Glauber dynamics of a lattice gas on the honeycomb lattice

Every site of the honeycomb lattice (each site has 3 neighbours) has a particle (●) or none (○). A configuration's weight has a factor 1/4 per bond with both ends occupied. At rate 1 each site is redrawn given the rest. Bound the generator's least nonzero decay rate Δ, for all large periodic systems whose sides are multiples of 6 cells.

All bounds and ranges are rounded outwards (lower limits down, upper ones up). The percentage width comes from the printed bounds.

Dobrushin's bound. A one-site difference between two coupled copies heals at rate 1. It spreads to a neighbour no faster than its influence, the total variation by which it changes that neighbour's law. So Δ ≥ 1 − Σ influence. Throughout, outside neighbours are treated as independent, even if shared or adjacent, which only adds cases. A site's law, as one neighbour (the partner) changes, with one row for each value of its odds:
other neighbours | odds ●:○ without the partner | P(●) if the partner is ●, ○ | influence
●● | 1:16 | 1/65, 1/17 | 48/1105
●○ | 1:4 | 1/17, 1/5 | 12/85
○○ | 1:1 | 1/5, 1/2 | 3/10
Here 1 − (3·0.3) gives Δ ≥ 1/10.

Pairs. Minus the generator is a sum H of projectors hₓ = 1 − (conditional average over site x), which commute unless adjacent, so H² ≥ H + Σ{h,h′} over bonds. Also {h,h′} ≥ −c(h + h′), with c the two sites' maximal correlation given the rest. The largest distinct values:
their odds without each other | joint weights | c²
1:1, 1:1 | [[1,4], [4,4]] | 12²/(5·8·5·8) = 9/100
So the largest c equals the largest influence, and this gains nothing on Dobrushin.

The coefficient of h may depend on the other sites, which h leaves alone. An exact check shows {h,h′} + ah + a′h′ ≥ 0 with these a, listed by the site's odds without its partner, for partner ●, ○:
1:16 → 0.24, 0.05; 1:4 → 0.34, 0.13; 1:1 → 0.46, 0.24
Over its bonds, a site's a add up to 3·0.24 = 0.72 amid ●●●; 0.05 + 2·0.34 = 0.73 amid ●●○; 2·0.13 + 0.46 = 0.72 amid ●○○; 3·0.24 = 0.72 amid ○○○. The largest possible sum is 0.73, so Δ ≥ 0.27.

Clusters. A semidefinite program shares the products in H² among the bonds and the connected sets of k sites, so that each set's Σb{h,h′} + Σah is ≥ 0 for every boundary. Then Δ ≥ 1 − Σa, summed over the sets that contain a site.
k | shapes | boundary cases | Δ ≥ (each a constant) | Δ ≥ (each a depends on the neighbours) | unknowns in the latter | seconds
2 | 1 | 6 | 0.0999 | 0.288 | 6 | 0.02
3 | 1 | 18 | 0.208 | 0.318 | 20 | 0.06
4 | 2 | 37 | 0.314 | 0.345 | 36 | 0.3
5 | 2 | 84 | 0.326 | 0.348 | 65 | 5
Without the positive products of non-neighbours, k = 5 gives 0.310.

Upper bound. Δ ≤ ⟨H²⟩/⟨H⟩ for any test function. Take Σεₓuₓ, with u = 1, 0 on ●, ○ and ε alternating in sign. With dₓ = hₓuₓ, the ratio is 1 + 2Σ_bonds Re(ε*ε′)⟨dd′⟩/Σ_sites |ε|²⟨d²⟩. Each average lies between its extremes over all boundary conditions of a surrounding patch:
patch | ⟨d²⟩ | ⟨dd′⟩ | Δ ≤
6 sites (0.01 s) | 0.131 to 0.225 | 0.0248 to 0.0595 | 0.670
10 sites (0.02 s) | 0.136 to 0.19 | 0.0264 to 0.0503 | 0.584
14 sites (0.03 s) | 0.148 to 0.187 | 0.0281 to 0.0391 | 0.550
20 sites (0.9 s) | 0.164 to 0.185 | 0.0315 to 0.0384 | 0.490
Per cell, the last is 1 + (−6·0.0315)/(2·0.185). So 0.348 ≤ Δ ≤ 0.490, a width of 29% of the upper bound.